Densest packings on the flattened diamond lattice that avoid given separations

The infinite flattened diamond lattice has sites (0,0,0), (1,1,1), repeated with periods (0,0,4), (2,0,2) and (0,2,2), with metric R² = 7x² + 7y² + z². Each site has an occupation n = 0 or 1. Pairs fall into symmetry classes, and no two particles may form a pair of an excluded class.

class | R² | example | pairs per site
2 | 16 | (0,0,0) to (0,0,4) | 1
3 | 23 | (0,0,0) to (−1,1,3) | 2
4 | 32 | (0,0,0) to (2,0,2) | 4
5 | 39 | (0,0,0) to (1,1,5) | 2
6 | 56 | (0,0,0) to (2,2,0) | 2
7 | 63 | (0,0,0) to (−1,1,7) | 2

Bound the greatest density θ of this hard-core gas, over all configurations, when the excluded classes are {2, 3, 4}, {2, 3, 4, 5}, {2, 3, 4, 5, 6} or {2, 3, 4, 5, 6, 7}.

An inequality that holds in every state of a small cluster can be averaged over all the cluster's symmetry images. That makes it a linear constraint on θ = ⟨n⟩ in any configuration, periodic or not. Below, a, b, c, … are the values on a cluster's sites, in order, and brackets give the classes of their pairs.

Excluding {2, 3, 4}.
On the pair a (0,0,0), b (0,0,4) [excluded], ⟨(1−a)(1−b)⟩ = 1 − 2θ ≥ 0. Hence θ ≤ 1/2.
On the triangle a (0,0,0), b (2,0,2), c (0,0,4) [all pairs excluded], only one particle fits, so 1 − 3θ ≥ 0. Hence θ ≤ 1/3.
With particles only where z ≡ 0, 5 mod 6 (6-site cell, space group Imma), θ = 1/3 is attained.

Excluding {2, 3, 4, 5}.
On a (1,1,−3), b (1,−1,−1), c (0,0,0), d (1,1,1), e (2,0,2), f (0,0,4) [ab, ac, ad, ae, bd, be, bf, ce, cf, df, ef excluded; bc, cd, de in a further class 1, with R² = 15], ⟨(1−b)(1−d)(1−e)(1−f) + 2c(1−b)(1−d) + (1−b)(1−c)(1−e)(1−f) + 2(1−a)(1−b)(1−c)(1−e)⟩ = 4 − 14θ, so 2 − 7θ ≥ 0. Hence θ ≤ 2/7.
With particles only where z ≡ 0, 1 mod 7 (14-site cell, space group I4₁/amd), θ = 2/7 is attained.

Excluding {2, 3, 4, 5, 6}.
On a cluster of 26 sites, optimized weights (not listed), checked on all 1,828 allowed states, give 55 − 316θ ≥ 0. Hence θ ≤ 55/316.
With particles only where 5x + y + 3z ≡ 0, 1 mod 24 (12-site cell, space group P-1), θ = 1/6, which is 7/948 short.

Excluding {2, 3, 4, 5, 6, 7}.
On a cluster of 25 sites, optimized weights (not listed), checked on all 811 allowed states, give 17 − 114θ ≥ 0. Hence θ ≤ 17/114.
With particles only at (0,0,−8), (1,3,−5), (0,4,−4), (0,0,0), (1,1,1), (0,4,4), (3,3,5), (1,1,9), with periods (4,0,0), (2,6,0), (2,0,18) (54-site cell, space group Fdd2), θ = 4/27, which is 1/1026 short.

excluded classes | sites in the largest cluster that the bound uses | upper bound | packing's density | gap relative to that density
{2, 3, 4} | 3 | 1/3 | 1/3 | 0
{2, 3, 4, 5} | 6 | 2/7 | 2/7 | 0
{2, 3, 4, 5, 6} | 26 | 55/316 | 1/6 | 4.4%
{2, 3, 4, 5, 6, 7} | 25 | 17/114 | 4/27 | 0.66%